At which order in the interaction does each density-matrix bound fail? Fluoroethylene (H₂CCHF), (6e, 6o)

The model geometry is planar Cs, with these bond lengths in Å: C1–C2 1.31; C2–F 1.34; C1–H1 1.08; C1–H2 1.07; C2–H3 1.08. Angles: F–C2–C1 122°, H1–C1–C2 121°, H2–C1–C2 121°, H3–C2–C1 126°. Dihedral: H1–C1–C2–F 0°. H is the Coulomb Hamiltonian of 6 electrons in the 6 active orbitals of a ¹A′ CASSCF/def2-SVP solution, with 9 inner orbitals (8 a′, 1 a″) kept full. The orbitals listed are the canonical Hartree–Fock orbitals of this H. This finite model is defined by its integrals in double precision, and its lower bounds say nothing about the continuum.

Orbitals (Cs labels; main atomic weights):
1 (a′): σ(C2–F); F 2p 62%, C2 2p 17%
2 (a′): σ(C2–H3); C2 2p 41%, H3 1s 40%
3 (a″): π(C1–C2); C1 2p 53%, C2 2p 46%
4 (a″): π*(C1–C2); C2 2p 50%, C1 2p 46%
5 (a′): σ*(C2–F, C2–H3); H3 1s 37%, C2 2s 30%, C2 2p 18%
6 (a′): σ*(C2–F, C2–H3); C2 2p 50%, H3 1s 17%, non-valence 12%

The determinant Φ with occupations |222000⟩ lies at −176.7460 hartree. E is H's lowest singlet eigenvalue, in millihartree (mEh) from there, and −E will be called the correlation energy. Now let F be Φ's Fock operator and H(λ) = F + λ(H − F), with integrals again in double precision. E(λ) is its lowest singlet eigenvalue minus ⟨Φ|H(λ)|Φ⟩. How do the lower bounds on E(λ)/λ² depend on λ?

Energy bounds are rounded outwards (lower ones down, upper ones up). The gaps and percentages that follow come from the printed numbers, and are rounded up where marked ≤.

⟨H⟩ is linear in the one- and two-electron density matrices (the moments), so its minimum under conditions that every state obeys is a lower bound, here certified in interval arithmetic. The minimizing moments are called the optimum. With annihilators a, occupations n = a†a and their total N, ⟨B†B⟩ ≥ 0 for any linear combination B of monomials aa (D), a†a† (Q) or a†a (G). For aaa (T1) or a†aa (T2), the three-electron terms cancel in ⟨B†B + BB†⟩ ≥ 0. The moments are spin-invariant, and obey the sum rules ⟨X(N − 6)⟩ = ⟨XS_z⟩ = 0 for X = 1 or a†a.

The orbital energies are −931, −684, −401, 255, 649, 822 mEh. As λ → 0, E/λ² tends to the MP2 energy. In it, moving electrons i,j → a,b gives −c(x² + y² − xy)/Δ, with the repulsion integrals x = (i,a|j,b) and y = (i,b|j,a), the rise Δ in orbital energies, and c = 1, 2 or 4 orderings of the indices. The largest terms are:
3,3 → 4,4: (3,4|3,4) = 140, so −140²/1312 = −14.9
1,1 → 5,6: (1,5|1,6) = 89, so −2×89²/3333 = −4.8
2,2 → 5,5: (2,5|2,5) = 111, so −111²/2666 = −4.6
1,2 → 5,6: (1,5|2,6) = 68 and (1,6|2,5) = 34, so −4×(68² + 34² − 68×34)/3086 = −4.5
1,1 → 6,6: (1,6|1,6) = 117, so −117²/3506 = −3.9
1,1 → 5,5: (1,5|1,5) = 104, so −104²/3160 = −3.4
2,2 → 6,6: (2,6|2,6) = 90, so −90²/3012 = −2.7
From unrounded integrals, all terms add up to −48.01 (uncertified).

Bounds on E/λ², from above by the numerically exact full-CI state Ψ, with each gap as a share of that correlation energy. Pauli caps each spin orbital at one electron, and – was not solved.
λ | weight of Φ | upper | D+Pauli | DQ | DG | DQG | DQG+T1 | DQG+T1+T2
1/32 | 0.99998 | −48.5015 | −28996 (59684%) | −149.5 (208%) | −51.92 (7.0%) | −50.59 (4.3%) | −48.6900 (0.39%) | –
1/16 | 0.99991 | −49.0020 | −14607 (29709%) | −150.3 (207%) | −52.47 (7.1%) | −51.12 (4.3%) | −49.1880 (0.38%) | –
1/8 | 0.9996 | −50.0394 | −7415 (14718%) | −151.8 (203%) | −53.61 (7.1%) | −52.24 (4.4%) | −50.2215 (0.36%) | −50.0396 (≤ 0.00040%)
1/4 | 0.9983 | −52.2727 | −3824 (7215%) | −155.0 (197%) | −56.08 (7.3%) | −54.66 (4.6%) | −52.4561 (0.35%) | −52.2737 (0.0019%)
1/2 | 0.9915 | −57.5068 | −2040 (3447%) | −162.4 (182%) | −61.88 (7.6%) | −60.37 (5.0%) | −57.740 (0.41%) | −57.5135 (0.012%)
1 | 0.942 | −72.6933 | −1193 (1541%) | −183.8 (153%) | −78.77 (8.4%) | −77.10 (6.1%) | −73.266 (0.79%) | −72.7528 (0.082%)
2 | 0.360 | −146.282 | −882 (503%) | −446 (205%) | −157.35 (7.6%) | −154.17 (5.4%) | −147.997 (1.2%) | −146.581 (0.20%)
−1/2 | 0.9958 | −41.4713 | −2464 (5841%) | −138.5 (234%) | −44.27 (6.7%) | −43.132 (4.0%) | −41.735 (0.64%) | −41.4728 (0.0036%)
−1 | 0.987 | −36.6573 | −1379 (3662%) | −131.4 (258%) | −39.15 (6.8%) | −38.149 (4.1%) | −37.016 (0.98%) | −36.6637 (0.017%)
seconds at λ = 1 | – | – | 0.06 | 0.07 | 0.1 | 0.2 | 0.3 | 1.1

If a gap in E goes as λᵖ, then doubling λ multiplies the gap in E/λ² by 2ᵖ⁻².
conditions | λ | p
D+Pauli | 1/32 to 1/16 | 2 + log₂(14557.998/28947.4985) = 1.0
DQ | 1/32 to 1/16 | 2 + log₂(101.298/100.9985) = 2.0
DG | 1/32 to 1/16 | 2 + log₂(3.468/3.4185) = 2.0
DQG | 1/32 to 1/16 | 2 + log₂(2.118/2.0885) = 2.0
DQG+T1 | 1/32 to 1/16 | 2 + log₂(0.1860/0.1885) = 2.0
DQG+T1+T2 | 1/2 to 1 | 2 + log₂(0.0595/0.0067) = 5.2
To judge by these couplings: D+Pauli fails already at first order; DQ, DG, DQG and DQG+T1 get the second-order (MP2) term wrong; DQG+T1+T2 has an error that falls much faster than λ².

An eigenvalue is the least value of a condition's mean square over B with coefficients of norm 1. These are uncertified, like the moments below (– if above −10⁻⁵).
λ | 1/8 | 1/4 | 1/2 | 1 | 2 | −1/2 | −1
G at the DQ optimum | −0.0069 | −0.029 | −0.12 | −0.49 | −2.0 | −0.083 | −0.24
T1 at the DQG optimum | −0.00003 | −0.00012 | −0.00054 | −0.0037 | −0.049 | −0.00029 | −0.00088
T2 at the DQG optimum | −0.00004 | −0.00017 | −0.00086 | −0.0059 | −0.074 | −0.00042 | −0.0014

At λ = 1/4, the DQ optimum violates G, for example on orbitals 5, 6 [σ*(C2–F, C2–H3)]. Take B₁ = a†₅↑a₆↓ and B₂ = a†₆↑a₅↓.
rounded mean of | Ψ | DQ
B₁†B₁ = (1−n₅↑)n₆↓ = n₆↓ − n₅↑n₆↓ | 0.0002 | −0.0003
B₂†B₂ = n₅↓(1−n₆↑) = n₅↓ − n₅↓n₆↑ | 0.0003 | −0.0003
B₁†B₂ = a†₆↓a₅↑a†₆↑a₅↓ = −a†₆↑a†₆↓a₅↓a₅↑ | −0.0002 | −0.0012
The last column's −0.0003 for B₁ is already impossible, and the cross term makes it worse. For B = B₁ + B₂, ⟨B†B⟩ = −0.0003 − 0.0003 − 2×0.0012 = −0.0030, against 0.0001 in Ψ.

At λ = 1/4, the DQG optimum violates T1, for example on orbitals 1 [σ(C2–F)], 3 [π(C1–C2)] and 4 [π*(C1–C2)]. For B = a₄↑a₃↑a₁↑ (braces are anticommutators), {B†, B} = n₁↑n₃↑n₄↑ + (1−n₁↑)(1−n₃↑)(1−n₄↑) = 1 − n₁↑ − n₃↑ − n₄↑ + n₁↑n₃↑ + n₁↑n₄↑ + n₃↑n₄↑ has the mean 0.00001 in Ψ, but −0.00003 in that optimum.

At λ = 2, the DQ optimum violates G, for example on orbitals 1 [σ(C2–F)] and 2 [σ(C2–H3)]. Take B₁ = a†₁↑a₂↑ and B₂ = a†₁↓a₂↓.
rounded mean of | Ψ | DQ
B₁†B₁ = (1−n₁↑)n₂↑ = n₂↑ − n₁↑n₂↑ | 0.115 | −0.120
B₂†B₂ = (1−n₁↓)n₂↓ = n₂↓ − n₁↓n₂↓ | 0.115 | −0.120
B₁†B₂ = a†₂↑a₁↑a†₁↓a₂↓ = −a†₁↓a†₂↑a₂↓a₁↑ | 0.019 | −0.284
The last column's −0.120 for B₁ is already impossible, and the cross term makes it worse. For B = B₁ + B₂, ⟨B†B⟩ = −0.120 − 0.120 − 2×0.284 = −0.808, against 0.268 in Ψ.

At λ = 2, the DQG optimum violates T1, for example on orbitals 1 [σ(C2–F)], 2 [σ(C2–H3)] and 5, 6 [σ*(C2–F, C2–H3)]. Take B₁ = a₆↓a₆↑a₁↑, B₂ = a₆↓a₆↑a₂↑ and B₃ = a₅↓a₅↑a₂↑, with {B₁†, B₃} = 0.
rounded mean of | Ψ | DQG
{B₁†, B₁} = n₁↑n₆↑n₆↓ + (1−n₁↑)(1−n₆↑)(1−n₆↓) = 1 − n₁↑ − n₆↑ − n₆↓ + n₁↑n₆↑ + n₁↑n₆↓ + n₆↑n₆↓ | 0.068 | 0.076
{B₂†, B₂} = n₂↑n₆↑n₆↓ + (1−n₂↑)(1−n₆↑)(1−n₆↓) | 0.077 | 0.062
{B₃†, B₃} = n₂↑n₅↑n₅↓ + (1−n₂↑)(1−n₅↑)(1−n₅↓) | 0.064 | 0.055
{B₁†, B₂} = [n₆↑n₆↓ − (1−n₆↑)(1−n₆↓)]a†₁↑a₂↑ = −(1 − n₆↑ − n₆↓)a†₁↑a₂↑ | −0.060 | −0.066
{B₂†, B₃} = [n₂↑ + (1−n₂↑)]a†₆↑a†₆↓a₅↓a₅↑ = a†₆↑a†₆↓a₅↓a₅↑ | 0.031 | 0.046
For B = B₁ + B₂ − B₃, the last column gives ⟨B†B + BB†⟩ = 0.076 + 0.062 + 0.055 − 2×0.066 − 2×0.046 = −0.031, against 0.027 in Ψ.

At λ = −1, the DG optimum violates Q, for example on orbitals 2 [σ(C2–H3)], 3 [π(C1–C2)] and 4 [π*(C1–C2)]. Take B₁ = a†₄↑a†₄↓, B₂ = a†₃↑a†₃↓ and B₃ = a†₂↑a†₂↓.
rounded mean of | Ψ | DG
B₁†B₁ = (1−n₄↑)(1−n₄↓) = 1 − n₄↑ − n₄↓ + n₄↑n₄↓ | 0.9926 | 0.9926
B₂†B₂ = (1−n₃↑)(1−n₃↓) = 1 − n₃↑ − n₃↓ + n₃↑n₃↓ | 0.0055 | 0.0057
B₃†B₃ = (1−n₂↑)(1−n₂↓) = 1 − n₂↑ − n₂↓ + n₂↑n₂↓ | 0.0021 | 0.0021
B₁†B₂ = a₄↓a₄↑a†₃↑a†₃↓ = a†₃↑a†₃↓a₄↓a₄↑ | 0.0734 | 0.0753
B₁†B₃ = a₄↓a₄↑a†₂↑a†₂↓ = a†₂↑a†₂↓a₄↓a₄↑ | 0.0102 | 0.0171
B₂†B₃ = a₃↓a₃↑a†₂↑a†₂↓ = a†₂↑a†₂↓a₃↓a₃↑ | 0.0010 | −0.0010
For B = B₁ − 9B₂ − 6B₃, the last column gives ⟨B†B⟩ = 0.9926 + 81×0.0057 + 36×0.0021 − 18×0.0753 − 12×0.0171 − 108×0.0010 = −0.1387, against 0.1781 in Ψ.

The DQ gap is 18 times the DG gap with repulsion (λ = 1), and 38 times it with attraction (λ = −1).